Borromean windows of AAAAB and its parts, in exponential wells

Particles move in the three-dimensional continuum at zero total momentum, with H = Σkᵢpᵢ² + gΣxᵢⱼ v(rᵢⱼ), p = −i∇ and v(r) = −exp(−r). Here k = ħ²/2m is 1 for A and 1/4 for B, and x is 1.3 for AA and 1 for AB. Like particles are bosons. For AAA, AAB, AAAA, AAAB and AAAAB, numbered as written, bound the critical g above which H has negative spectrum. Which can be bound while none of their parts is?

Bounds are rounded outwards (lower ones down, upper ones up), which can only narrow a proved window. The table's ratios come from the printed bounds, and are also rounded outwards.

Counting nodes at zero energy shows that p² + gv first binds at g₀ ∈ [1.4457, 1.4458]. So a pair binds at g₀(kᵢ + kⱼ)/x, which is in [2.224, 2.225] for AA and [1.807, 1.808] for AB.
If the kinetic energy T is at least Σaᵢⱼpᵢⱼ², with each pᵢⱼ conjugate to rᵢⱼ, then H ≥ 0 for g ≤ g₀ min(a/x). The naive shares (kᵢ + kⱼ)/(number of bodies − 1) drop each pair's overall motion, and Hall and Post's (kᵢ + kⱼ)(mᵢ + mⱼ)/Σm do not. Better still, take a simplex with squared edges Dᵢⱼ, put (Dⱼₗ − Dᵢₗ)/2Dᵢⱼ of each spectator's pₗ into pᵢⱼ, match T whenever pᵢ = −pⱼ and the rest vanish, and tune D until a is nearly proportional to x. Shares and their equations are exact rationals, used unrounded, and decimals of a/x are rounded down. In the other direction, a trial state has negative energy above g = ⟨T⟩/⟨−Σxv⟩.

AAA. For AA, the naive a/x = 10/13 gives 1.112, and Hall and Post's 40/39 gives 1.482. A Gaussian with ⟨r²⟩ ≈ 15.1 has ⟨T⟩ ≤ 0.5974 and ⟨Σxv⟩ ≤ −0.2665, so its energy is negative from g = 2.242.

AAB. For AA and AB, the naive a/x = (10/13, 5/8) gives 0.903, and Hall and Post's (20/39, 25/24) gives only 0.741. Edges D₁₂ = 25 and D₁₃ = 18 give p₁₂ = (p₁ − p₂)/2 and p₁₃ = (p₁ − p₃)/2 − (7/36)p₂. Matching needs
a₁₂ + 0.9645 a₁₃ ≈ 2
(1/4) a₁₂ + 1.0934 a₁₃ ≈ 1.25
so T ≈ 1.151 p₁₂² + 0.8800 (p₁₃² + p₂₃²). Now a/x ≥ (0.8855, 0.8800), and nothing binds up to 1.272. A Gaussian with ⟨r²⟩ ≈ (18.6, 13.7) has ⟨T⟩ ≤ 0.4293 and ⟨Σxv⟩ ≤ −0.2221, so its energy is negative from g = 1.933.

AAAA. For AA, the naive a/x = 20/39 gives 0.741, and Hall and Post's 10/13 gives 1.112. A Gaussian with ⟨r²⟩ ≈ 15.1 has ⟨T⟩ ≤ 0.8961 and ⟨Σxv⟩ ≤ −0.5330, so its energy is negative from g = 1.682.

AAAB. For AA and AB, the naive a/x = (20/39, 5/12) gives 0.602, and Hall and Post's (0.4395, 25/28) gives 0.635. Edges D₁₂ = 14 and D₁₄ = 10 give p₁₂ = (p₁ − p₂)/2 and p₁₄ = (p₁ − p₄)/2 − (1/5)(p₂ + p₃). Matching needs
(3/2) a₁₂ + (49/50) a₁₄ = 2
(1/2) a₁₂ + (59/50) a₁₄ = 5/4
so T = (227/256) (p₁₂² + p₁₃² + p₂₃²) + (175/256) (p₁₄² + p₂₄² + p₃₄²). Now a/x ≥ (0.6820, 0.6835), and nothing binds up to 0.985. A Gaussian with ⟨r²⟩ ≈ (17.7, 13.0) has ⟨T⟩ ≤ 0.6942 and ⟨Σxv⟩ ≤ −0.4636, so its energy is negative from g = 1.498.

AAAAB. For AA and AB, the naive a/x = (5/13, 5/16) gives 0.451, and Hall and Post's (5/13, 25/32) gives 0.556. Edges D₁₂ = 45 and D₁₅ = 32 give p₁₂ = (p₁ − p₂)/2 and p₁₅ = (p₁ − p₅)/2 − (13/64)(p₂ + p₃ + p₄). Matching needs
2 a₁₂ + 0.9888 a₁₅ ≈ 2
(3/4) a₁₂ + 1.2644 a₁₅ ≈ 1.25
so T ≈ 0.7234 (p₁₂² + p₁₃² + p₁₄² + p₂₃² + p₂₄² + p₃₄²) + 0.5595 (p₁₅² + p₂₅² + p₃₅² + p₄₅²). Now a/x ≥ (0.5564, 0.5595), and nothing binds up to 0.804. A Gaussian with ⟨r²⟩ ≈ (17.2, 12.5) has ⟨T⟩ ≤ 0.9702 and ⟨Σxv⟩ ≤ −0.7933, so its energy is negative from g = 1.223.

Sums of correlated Gaussians (their number and time in brackets) give upper bounds. The last column is the critical g relative to the g at which one of the cluster's pairs first binds, so it is at most 1.
cluster | critical g ≥ | ≤, small basis | ≤, large basis | ratio
AAA | 1.482 | 1.782 (8, 0.3 s) | 1.779 (32, 3.5 s) | [0.666, 0.800]
AAB | 1.272 | 1.539 (8, 0.1 s) | 1.528 (32, 1.2 s) | [0.703, 0.846]
AAAA | 1.112 | 1.425 (6, 1.0 s) | 1.422 (28, 23 s) | [0.499, 0.640]
AAAB | 0.985 | 1.273 (6, 0.2 s) | 1.262 (28, 5.3 s) | [0.544, 0.699]
AAAAB | 0.804 | 1.070 (6, 2.0 s) | 1.065 (28, 46 s) | [0.444, 0.590]
AAA is bound with no bound part for 1.779 < g ≤ 2.224. AAB is bound with no bound part for 1.528 < g ≤ 1.807. AAAA is bound with no bound part for 1.422 < g ≤ 1.482. AAAB is bound with no bound part for 1.262 < g ≤ 1.272. AAAAB has negative spectrum before any pair does, but AAAB is only excluded up to 0.985, so which of them binds first is undecided.